Which orbitals need the T2′ condition

Example 1: the nitronium ion, in 6-31G

The nitronium ion (NO₂⁺, SMILES O=[N+]=O, with its heavy atoms numbered from the left). Its nuclei are fixed at these points, in Å:
O1 0 0 1.091
N 0 0 0
O3 0 0 −1.091
We keep 16 electrons in 24 localized RHF/6-31G orbitals, and freeze 6 core electrons. Filled in Hartree–Fock: 1 = sp(O1), 2 = σ(O1–N), 3 = πx(O1–N), 4 = πy(O1–N), 5 = σ(N–O3), 6 = πx(N–O3), 7 = πy(N–O3), 8 = sp(O3). Empty: 9 = σ*(O1–N), 10 = πx*(O1–N–O3), 11 = πy*(O1–N–O3), 12 = σ*(N–O3). Outer (empty, and beyond the valence shells): 13–16 = s, px, py, pz on O1; 17–20 = s, px, py, pz on N; 21–24 = s, px, py, pz on O3.

H is the Hamiltonian in these orbitals, defined by its integrals rounded to doubles, and E₀ is its lowest singlet energy, in this finite basis and not the continuum. Energies are in millihartree, measured from the Hartree–Fock energy, rounded to −203.50834 hartree. Hartree–Fock means the solution that our iterations reach, which need not be the lowest. Bounds are proved, rounding errors included, and other numbers are only computed. The bounds are rounded outwards, and the windows between them come from the printed numbers, as do percentages. A solve can stop short of its optimum, usually by under 0.1 millihartree, so two solves of the same program can differ slightly.

A lower bound L comes from a semidefinite program that writes H − L as a sum of squares, plus terms that vanish at this electron number and spin. The P, Q and G conditions supply the squares O†O in which O is a sum of terms a_p a_q (P), of terms a†_p a†_q (Q), or of terms a†_p a_q and a constant (G). The T2′ condition supplies (C + u)†(C + u) + (C + v)(C + v)†, whose three-body parts cancel. Here C is a sum of cubic terms a†_p a_q a_r, and u and v are sums of single annihilators. We use the doublet part of T2′, in which C has spin ½ and is a sum of terms E_pq a_r, where E_pq = a†_p↑ a_q↑ + a†_p↓ a_q↓. The dual program minimizes the energy over one- and two-electron density matrices that give the vanishing terms a zero mean and no allowed square a negative one. No real state need have these relaxed density matrices. A square's mean is a quadratic form in its coefficients, so each condition says that this form's matrix has no negative eigenvalue. To write it, we normal-order the terms with respect to Hartree–Fock, and count distinct products of spin-orbital operators as orthonormal.

An upper bound comes from a trial state, for which we try two or more choices of orbitals and starting point, suggested by a rough solve with T2′, and keep the most promising. Apart from the bound, we compute the state's second-order perturbation correction, from a random sample of its terms if there are too many to sum.

A selected-CI trial state of about 2 million determinants in natural orbitals gives E₀ ≤ −412.9, and second-order perturbation theory would lower its energy by 0.90. P, Q and G give E₀ ≥ −506.4, so the window between the bounds is 93.5 wide.

The whole T2′ matrix has rows for 24³ = 13824 index triples pqr. It gives E₀ ≥ −417.4, a window of 4.5. To see which orbitals it needs, we now allow only the triples with at least two indices in a set A, and let u and v range over all orbitals. Each round tries adding each group of orbitals to A, and also loosening the rule so that a triple needs one index fewer in A, and keeps the change that gains most per new triple. Where two tries are the same up to symmetry, we may solve just one. We stop once we have 94% of the whole matrix's gain or 70% of its triples, or when only one group is left. A group's change in occupation is the sum of |occupation − Hartree–Fock occupation| over its orbitals.
group | orbitals | change in occupation in the trial state | in the relaxed density matrices of P, Q and G
sp(O1) | 1 | 0.019 | 0.027
σ(O1–N) | 2, 9 | 0.050 | 0.064
π(O1–N) | 3, 4 | 0.133 | 0.174
σ(N–O3) | 5, 12 | 0.050 | 0.064
π(N–O3) | 6, 7 | 0.133 | 0.174
sp(O3) | 8 | 0.019 | 0.027
π(O1–N–O3) | 10, 11 | 0.227 | 0.269
outer s | 13, 17, 21 | 0.016 | 0.028
outer p | 14–16, 18–20, 22–24 | 0.055 | 0.084

Before trying a change, we find the lowest and the fifth-lowest eigenvalue of the enlarged T2′ matrix at the present relaxed density matrices, in thousandths. A negative eigenvalue is a violation, and any above −0.05 is shown as 0. We also find the excess pair energy: how much lower the relaxed density matrices put the mean of H's double excitations ij → ab, from occupied to empty orbitals, than the trial state does. It counts the excitations whose four indices would contain an allowed triple for the first time. We leave it out where it is negligible for every change, and altogether if the relaxed one-electron density matrix, with either none or all of the triples, is far from the trial state's.

We start with π(O1–N–O3), where the trial state changes the occupations most. That allows 2³ + 3·2²·22 = 272 triples and gives E₀ ≥ −506.4, a window of 93.5.

Round 1, with A = {10, 11}.
change | new triples | lowest eigenvalue | fifth | excess pair energy
sp(O1) | 322 | −1.3 | −0.5 | 8.4
σ(O1–N) | 752 | −5.4 | −2.5 | 20.9
π(O1–N) | 752 | −12.3 | −7.0 | 13.8
σ(N–O3) | 752 | −5.4 | −2.5 | 20.9
π(N–O3) | 752 | −12.3 | −7.0 | 13.8
sp(O3) | 322 | −1.3 | −0.5 | 8.4
outer s | 1278 | −0.9 | −0.2 | 3.3
outer p | 5778 | −5.6 | −3.5 | 16.1
looser rule | 2904 | −18.6 | −11.4 | 19.5
Gains (here and below, from the unrounded bounds), largest first: looser rule 15.6, σ(O1–N) 2.6, σ(N–O3) 2.6, outer p 2.4, π(O1–N) 2.1, π(N–O3) 2.1, sp(O1) 0.04, sp(O3) 0.04, outer s 0.03.
We loosen the rule to at least one index in A, which allows 24³ − 22³ = 3176 triples and gives E₀ ≥ −490.7, a window of 77.8.

Round 2, with A = {10, 11}.
change | new triples | lowest eigenvalue | fifth | excess pair energy
sp(O1) | 1387 | −8.8 | −4.3 | 8.0
σ(O1–N) | 2648 | −12.3 | −6.6 | 16.4
π(O1–N) | 2648 | −10.2 | −8.0 | 17.2
σ(N–O3) | 2648 | −12.3 | −6.6 | 16.4
π(N–O3) | 2648 | −10.2 | −8.0 | 17.2
sp(O3) | 1387 | −8.8 | −4.3 | 8.0
outer s | 3789 | −5.6 | −4.3 | 16.8
outer p | 8451 | −8.1 | −7.5 | 32.8
Gains, largest first: outer p 34.9, σ(O1–N) 24.9, σ(N–O3) 24.9, π(O1–N) 21.5, π(N–O3) 21.5, outer s 15.5, sp(O1) 11.3, sp(O3) 11.3.
We add σ(O1–N), which allows 24³ − 20³ = 5824 triples and gives E₀ ≥ −465.9, a window of 53.0.

Round 3, with A = {2, 9–11}.
change | new triples | lowest eigenvalue | fifth | excess pair energy
sp(O1) | 1141 | −4.8 | −1.8 | 4.5
π(O1–N) | 2168 | −5.6 | −3.7 | 9.9
σ(N–O3) | 2168 | −9.7 | −4.4 | 12.6
π(N–O3) | 2168 | −6.6 | −5.5 | 13.7
sp(O3) | 1141 | −6.8 | −3.7 | 7.2
outer s | 3087 | −4.2 | −2.9 | 11.7
outer p | 6669 | −6.4 | −5.1 | 22.7
Gains, largest first: outer p 28.6, σ(N–O3) 19.3, π(N–O3) 17.2, π(O1–N) 15.4, outer s 12.9, sp(O3) 9.9, sp(O1) 7.4.
We add σ(N–O3), which allows 24³ − 18³ = 7992 triples and gives E₀ ≥ −446.6, a window of 33.7.

Round 4, with A = {2, 5, 9–12}.
change | new triples | lowest eigenvalue | fifth | excess pair energy
sp(O1) | 919 | −3.7 | −1.3 | 4.1
π(O1–N) | 1736 | −3.8 | −3.0 | 7.8
π(N–O3) | 1736 | −3.8 | −2.9 | 7.8
sp(O3) | 919 | −3.7 | −1.4 | 4.1
outer s | 2457 | −2.6 | −1.6 | 7.6
outer p | 5103 | −4.0 | −3.2 | 14.8
Gains, largest first: outer p 22.6, π(O1–N) 12.0, π(N–O3) 12.0, outer s 10.2, sp(O1) 6.2, sp(O3) 6.2.
We add π(O1–N), which allows 24³ − 16³ = 9728 triples and gives E₀ ≥ −434.6, a window of 21.7.

So 70% of the triples gain 71.8 of the possible 89.0, or 81%.

Example 2: nitrous oxide with its N1–N2 bond stretched to 1.85 Å, in 6-31G

The definitions and methods carry over from above, with every symbol now referring to this example.

Nitrous oxide (N₂O, SMILES [N-]=[N+]=O, with its heavy atoms numbered from the left), with its N1–N2 bond stretched from 1.11 to 1.85 Å. Its nuclei are fixed at these points, in Å:
N1 0 0 1.68
N2 0 0 −0.17
O 0 0 −1.321
We keep 16 electrons in 24 localized RHF/6-31G orbitals, and freeze 6 core electrons. Filled in Hartree–Fock: 1 = s(N1), 2 = πx(N1–N2), 3 = πy(N1–N2), 4 = sp(N2), 5 = σ(N2–O), 6 = πx(N2–O), 7 = πy(N2–O), 8 = sp(O). Empty: 9 = pz(N1), 10 = πx*(N1–N2–O), 11 = πy*(N1–N2–O), 12 = σ*(N2–O). Outer (empty, and beyond the valence shells): 13–16 = s, px, py, pz on N1; 17–20 = s, px, py, pz on N2; 21–24 = s, px, py, pz on O.

Energies are in millihartree, measured from the Hartree–Fock energy, rounded to −183.29098 hartree.

A selected-CI trial state of about 2 million determinants in localized orbitals gives E₀ ≤ −482.0, and second-order perturbation theory would lower its energy by 2.8. P, Q and G give E₀ ≥ −614.4, so the window between the bounds is 132.4 wide.

The whole T2′ matrix has rows for 24³ = 13824 index triples pqr. It gives E₀ ≥ −499.9, a window of 17.9. To see which orbitals it needs, we now allow only the triples with at least two indices in a set A, and let u and v range over all orbitals. Each round tries adding each group of orbitals to A, and keeps the change that gains most.
group | orbitals | change in occupation in the trial state | in the relaxed density matrices of P, Q and G
s(N1) | 1 | 0.033 | 0.047
π(N1–N2) | 2, 3 | 0.524 | 0.799
sp(N2) | 4 | 0.098 | 0.132
σ(N2–O) | 5, 12 | 0.064 | 0.083
π(N2–O) | 6, 7 | 0.131 | 0.187
sp(O) | 8 | 0.022 | 0.035
pz(N1) | 9 | 0.124 | 0.251
π(N1–N2–O) | 10, 11 | 0.593 | 0.792
outer(N) | 13–20 | 0.062 | 0.102
outer(O) | 21–24 | 0.033 | 0.052

Round 1, with A empty.
change | new triples | lowest eigenvalue | fifth | excess pair energy
s(N1) | 70 | −0.7 | 0 | 4.3
π(N1–N2) | 272 | 0 | 0 | 5.2
sp(N2) | 70 | 0 | 0 | 8.9
σ(N2–O) | 272 | −1.4 | 0 | 15.9
π(N2–O) | 272 | −7.7 | −2.2 | 15.8
sp(O) | 70 | 0 | 0 | 6.0
pz(N1) | 70 | 0 | 0 | 3.8
π(N1–N2–O) | 272 | 0 | 0 | 23.1
outer(N) | 3584 | −1.4 | −0.8 | 17.3
outer(O) | 1024 | −1.3 | −0.6 | 14.0
Gains (here and below, from the unrounded bounds), largest first: outer(N) 0.43, π(N2–O) 0.33, outer(O) 0.24, σ(N2–O) 0.04, s(N1) 0.00, π(N1–N2) 0.00, sp(N2) 0.00, sp(O) 0.00, pz(N1) 0.00, π(N1–N2–O) 0.00.
We add outer(N), which allows 8³ + 3·8²·16 = 3584 triples and gives E₀ ≥ −614.0, a window of 132.0.

Round 2, with A = {13–20}.
change | new triples | lowest eigenvalue | fifth | excess pair energy
s(N1) | 790 | −9.2 | −3.4 | 6.5
π(N1–N2) | 1616 | −7.0 | −2.5 | 3.6
sp(N2) | 790 | −2.8 | −1.3 | 10.6
σ(N2–O) | 1616 | −5.3 | −3.5 | 18.7
π(N2–O) | 1616 | −9.1 | −5.6 | 18.0
sp(O) | 790 | −1.1 | −0.3 | 7.2
pz(N1) | 790 | −8.7 | −0.8 | 7.2
π(N1–N2–O) | 1616 | −10.9 | −1.9 | 24.0
outer(O) | 3328 | −2.9 | −1.5 | 16.0
Gains, largest first: s(N1) 5.0, π(N1–N2) 3.5, pz(N1) 3.3, σ(N2–O) 3.1, π(N1–N2–O) 2.8, π(N2–O) 1.9, outer(O) 1.9, sp(N2) 1.4, sp(O) 0.24.
We add s(N1), which allows 9³ + 3·9²·15 = 4374 triples and gives E₀ ≥ −609.0, a window of 127.0.

Round 3, with A = {1, 13–20}.
change | new triples | lowest eigenvalue | fifth | excess pair energy
π(N1–N2) | 1676 | −11.2 | −3.9 | 4.8
sp(N2) | 826 | −6.0 | −3.1 | 10.8
σ(N2–O) | 1676 | −5.8 | −4.0 | 20.0
π(N2–O) | 1676 | −9.5 | −5.8 | 18.0
sp(O) | 826 | −1.4 | −0.6 | 7.2
pz(N1) | 826 | −6.7 | −2.5 | 5.2
π(N1–N2–O) | 1676 | −16.6 | −4.8 | 24.3
outer(O) | 3400 | −3.2 | −1.7 | 16.6
Gains, largest first: π(N1–N2) 7.4, π(N1–N2–O) 6.3, σ(N2–O) 5.3, pz(N1) 5.2, sp(N2) 4.3, π(N2–O) 3.1, outer(O) 2.7, sp(O) 0.65.
We add π(N1–N2), which allows 11³ + 3·11²·13 = 6050 triples and gives E₀ ≥ −601.5, a window of 119.5.

Round 4, with A = {1–3, 13–20}.
change | new triples | lowest eigenvalue | fifth | excess pair energy
sp(N2) | 862 | −14.4 | −5.8 | 15.0
σ(N2–O) | 1724 | −10.1 | −5.1 | 19.8
π(N2–O) | 1724 | −19.9 | −16.9 | 18.4
sp(O) | 862 | −2.9 | −1.5 | 7.6
pz(N1) | 862 | −20.8 | −5.9 | 6.5
π(N1–N2–O) | 1724 | −31.0 | −18.5 | 25.1
outer(O) | 3400 | −5.1 | −2.3 | 16.7
Gains, largest first: π(N1–N2–O) 17.4, pz(N1) 13.0, sp(N2) 10.2, σ(N2–O) 9.1, π(N2–O) 8.6, outer(O) 4.4, sp(O) 1.6.
We add π(N1–N2–O), which allows 13³ + 3·13²·11 = 7774 triples and gives E₀ ≥ −584.1, a window of 102.1.

Round 5, with A = {1–3, 10, 11, 13–20}.
change | new triples | lowest eigenvalue | fifth | excess pair energy
sp(N2) | 850 | −14.3 | −8.5 | 9.7
σ(N2–O) | 1676 | −13.9 | −11.0 | 21.1
π(N2–O) | 1676 | −23.1 | −14.3 | 17.7
sp(O) | 850 | −6.5 | −4.6 | 8.2
pz(N1) | 850 | −18.0 | −15.6 | 6.1
outer(O) | 3208 | −10.5 | −5.2 | 16.8
Gains, largest first: σ(N2–O) 22.7, π(N2–O) 20.4, pz(N1) 18.4, sp(N2) 14.4, outer(O) 12.4, sp(O) 5.0.
We add σ(N2–O), which allows 15³ + 3·15²·9 = 9450 triples and gives E₀ ≥ −561.4, a window of 79.4.

Round 6, with A = {1–3, 5, 10–20}.
change | new triples | lowest eigenvalue | fifth | excess pair energy
sp(N2) | 790 | −12.9 | −5.8 | 5.7
π(N2–O) | 1532 | −16.2 | −8.2 | 10.4
sp(O) | 790 | −5.1 | −3.9 | 6.8
pz(N1) | 790 | −14.7 | −12.7 | 5.4
outer(O) | 2824 | −11.3 | −4.7 | 16.7
Gains, largest first: π(N2–O) 20.2, outer(O) 20.1, pz(N1) 19.2, sp(N2) 17.6, sp(O) 8.3.
We add π(N2–O), which allows 17³ + 3·17²·7 = 10982 triples and gives E₀ ≥ −541.2, a window of 59.2.

So 79% of the triples gain 73.2 of the possible 114.5, or 64%.

Example 3: nitroxyl with its O–N–H angle at 155°, in cc-pVDZ

The definitions and methods carry over from above, with every symbol now referring to this example.

Nitroxyl (HNO, SMILES N=O), with its O–N–H angle set to 155°. Its nuclei are fixed at these points, in Å:
N 0.292 0.456 0
O −0.407 −0.521 0
H 1.217 0.977 0
We keep 12 electrons in 31 localized RHF/cc-pVDZ orbitals, and freeze 4 core electrons. Filled in Hartree–Fock: 1 = sp(N), 2 = σ(N–O), 3 = πz(N–O), 4 = σ(N–H), 5 = sp(O), 6 = p(O). Empty: 7 = σ*(N–O), 8 = πz*(N–O), 9 = σ*(N–H). Outer (empty, and beyond the valence shells): 10–18 = s, px, py, pz, dxy, dyz, dz², dxz, dx²−y² on N; 19–27 = s, px, py, pz, dxy, dyz, dz², dxz, dx²−y² on O; 28–31 = s, px, py, pz on H.

Energies are in millihartree, measured from the Hartree–Fock energy, rounded to −129.71721 hartree.

A selected-CI trial state of about 2 million determinants in localized orbitals gives E₀ ≤ −374.0, and second-order perturbation theory would lower its energy by 3.1. P, Q and G give E₀ ≥ −504.4, so the window between the bounds is 130.4 wide.

The whole T2′ matrix has rows for 31³ = 29791 index triples pqr. It gives E₀ ≥ −381.8, a window of 7.8. To see which orbitals it needs, we now allow only the triples with at least two indices in a set A, and let u and v range over all orbitals. Each round tries adding each group of orbitals to A, and also loosening the rule so that a triple needs one index fewer in A, and keeps the change that gains most per new triple.
group | orbitals | change in occupation in the trial state | in the relaxed density matrices of P, Q and G
sp(N) | 1 | 0.083 | 0.396
σ(N–O) | 2, 7 | 0.072 | 0.097
πz(N–O) | 3, 8 | 0.285 | 0.790
σ(N–H) | 4, 9 | 0.076 | 0.142
sp(O) | 5 | 0.024 | 0.033
p(O) | 6 | 0.066 | 0.346
outer s(N) | 10 | 0.005 | 0.008
outer p(N) | 11–13 | 0.021 | 0.038
outer d(N) | 14–18 | 0.021 | 0.035
outer s(O) | 19 | 0.006 | 0.009
outer p(O) | 20–22 | 0.027 | 0.040
outer d(O) | 23–27 | 0.018 | 0.029
outer s(H) | 28 | 0.002 | 0.005
outer p(H) | 29–31 | 0.004 | 0.007

We start with πz(N–O), where the trial state changes the occupations most. That allows 2³ + 3·2²·29 = 356 triples and gives E₀ ≥ −503.8, a window of 129.8.

Round 1, with A = {3, 8}.
change | new triples | lowest eigenvalue | fifth
sp(N) | 427 | −12.9 | −2.2
σ(N–O) | 1004 | −7.4 | −4.1
σ(N–H) | 1004 | −9.9 | −5.1
sp(O) | 427 | −4.0 | −1.5
p(O) | 427 | −13.4 | −2.5
outer s(N) | 427 | −1.3 | −0.2
outer p(N) | 1719 | −4.8 | −2.1
outer d(N) | 3515 | −6.1 | −2.8
outer s(O) | 427 | −2.0 | −0.3
outer p(O) | 1719 | −5.3 | −2.5
outer d(O) | 3515 | −5.1 | −2.5
outer s(H) | 427 | −0.3 | −0.1
outer p(H) | 1719 | −1.0 | −0.4
looser rule | 5046 | −38.9 | −9.5
Gains (here and below, from the unrounded bounds), largest first: looser rule 23.5, outer d(O) 5.7, outer d(N) 4.9, σ(N–H) 3.5, σ(N–O) 3.2, outer p(O) 1.8, p(O) 1.6, sp(N) 1.5, outer p(N) 1.5, sp(O) 0.96, outer p(H) 0.23, outer s(O) 0.21, outer s(N) 0.17, outer s(H) 0.03.
We loosen the rule to at least one index in A, which allows 31³ − 29³ = 5402 triples and gives E₀ ≥ −480.4, a window of 106.4.

Round 2, with A = {3, 8}.
change | new triples | lowest eigenvalue | fifth
sp(N) | 2437 | −16.0 | −4.6
σ(N–O) | 4706 | −16.3 | −8.1
σ(N–H) | 4706 | −20.1 | −8.4
sp(O) | 2437 | −10.2 | −4.0
p(O) | 2437 | −14.5 | −4.6
outer s(N) | 2437 | −1.0 | −0.6
outer p(N) | 6813 | −2.4 | −1.8
outer d(N) | 10565 | −6.6 | −3.1
outer s(O) | 2437 | −1.5 | −0.7
outer p(O) | 6813 | −3.2 | −2.1
outer d(O) | 10565 | −7.6 | −2.9
outer s(H) | 2437 | −0.8 | −0.4
outer p(H) | 6813 | −1.6 | −0.8
Gains, largest first: σ(N–O) 33.7, outer d(O) 25.8, σ(N–H) 24.0, outer d(N) 23.1, sp(N) 18.7, p(O) 18.3, sp(O) 16.2, outer p(O) 10.9, outer p(N) 8.2, outer p(H) 5.2, outer s(O) 3.0, outer s(N) 2.4, outer s(H) 1.2.
We add sp(N), which allows 31³ − 28³ = 7839 triples and gives E₀ ≥ −461.7, a window of 87.7.

Round 3, with A = {1, 3, 8}.
change | new triples | lowest eigenvalue | fifth
σ(N–O) | 4376 | −14.3 | −6.9
σ(N–H) | 4376 | −18.6 | −6.8
sp(O) | 2269 | −8.9 | −2.9
p(O) | 2269 | −8.3 | −4.8
outer s(N) | 2269 | −1.1 | −0.6
outer p(N) | 6327 | −2.4 | −1.5
outer d(N) | 9785 | −5.5 | −2.5
outer s(O) | 2269 | −1.7 | −0.8
outer p(O) | 6327 | −3.4 | −2.0
outer d(O) | 9785 | −7.0 | −3.0
outer s(H) | 2269 | −1.3 | −0.6
outer p(H) | 6327 | −1.4 | −0.8
Gains, largest first: σ(N–O) 35.0, outer d(O) 26.5, σ(N–H) 25.2, outer d(N) 19.0, p(O) 18.8, sp(O) 17.4, outer p(O) 11.6, outer p(N) 7.6, outer p(H) 5.6, outer s(O) 4.0, outer s(N) 2.7, outer s(H) 1.9.
We add p(O), which allows 31³ − 27³ = 10108 triples and gives E₀ ≥ −442.9, a window of 68.9.

Round 4, with A = {1, 3, 6, 8}.
change | new triples | lowest eigenvalue | fifth
σ(N–O) | 4058 | −13.1 | −5.5
σ(N–H) | 4058 | −15.2 | −5.3
sp(O) | 2107 | −9.4 | −2.6
outer s(N) | 2107 | −1.1 | −0.5
outer p(N) | 5859 | −2.0 | −1.1
outer d(N) | 9035 | −4.6 | −2.2
outer s(O) | 2107 | −1.3 | −1.0
outer p(O) | 5859 | −2.5 | −1.3
outer d(O) | 9035 | −5.4 | −2.2
outer s(H) | 2107 | −1.0 | −0.6
outer p(H) | 5859 | −1.2 | −0.8
Gains, largest first: σ(N–O) 33.1, σ(N–H) 23.1, sp(O) 21.4, outer d(O) 21.1, outer d(N) 17.1, outer p(O) 9.2, outer p(N) 6.5, outer p(H) 5.2, outer s(O) 4.4, outer s(N) 2.6, outer s(H) 1.9.
We add sp(O), which allows 31³ − 26³ = 12215 triples and gives E₀ ≥ −421.5, a window of 47.5.

Round 5, with A = {1, 3, 5, 6, 8}.
change | new triples | lowest eigenvalue | fifth
σ(N–O) | 3752 | −10.8 | −4.5
σ(N–H) | 3752 | −13.1 | −4.7
outer s(N) | 1951 | −1.0 | −0.5
outer p(N) | 5409 | −1.6 | −0.9
outer d(N) | 8315 | −4.0 | −1.9
outer s(O) | 1951 | −0.7 | −0.4
outer p(O) | 5409 | −1.3 | −0.8
outer d(O) | 8315 | −2.1 | −1.2
outer s(H) | 1951 | −0.9 | −0.5
outer p(H) | 5409 | −1.1 | −0.7
Gains, largest first: σ(N–O) 26.2, σ(N–H) 20.9, outer d(N) 15.6, outer d(O) 9.2, outer p(N) 5.4, outer p(O) 5.0, outer p(H) 4.8, outer s(N) 2.3, outer s(H) 1.7, outer s(O) 1.5.
We add σ(N–O), which allows 31³ − 24³ = 15967 triples and gives E₀ ≥ −395.3, a window of 21.3.

Round 6, with A = {1–3, 5–8}.
change | new triples | lowest eigenvalue | fifth
σ(N–H) | 3176 | −8.3 | −1.8
outer s(N) | 1657 | −0.4 | −0.2
outer p(N) | 4563 | −0.9 | −0.5
outer d(N) | 6965 | −1.8 | −0.7
outer s(O) | 1657 | −0.1 | −0.1
outer p(O) | 4563 | −0.7 | −0.2
outer d(O) | 6965 | −0.6 | −0.2
outer s(H) | 1657 | −0.5 | −0.3
outer p(H) | 4563 | −0.7 | −0.4
Gains, largest first: σ(N–H) 12.4, outer d(N) 6.8, outer p(H) 3.6, outer p(N) 2.8, outer p(O) 1.5, outer d(O) 1.5, outer s(N) 1.3, outer s(H) 1.3, outer s(O) 0.44.
We add σ(N–H), which allows 31³ − 22³ = 19143 triples and gives E₀ ≥ −382.8, a window of 8.8.

So 64% of the triples gain 121.6 of the possible 122.6, or 99%.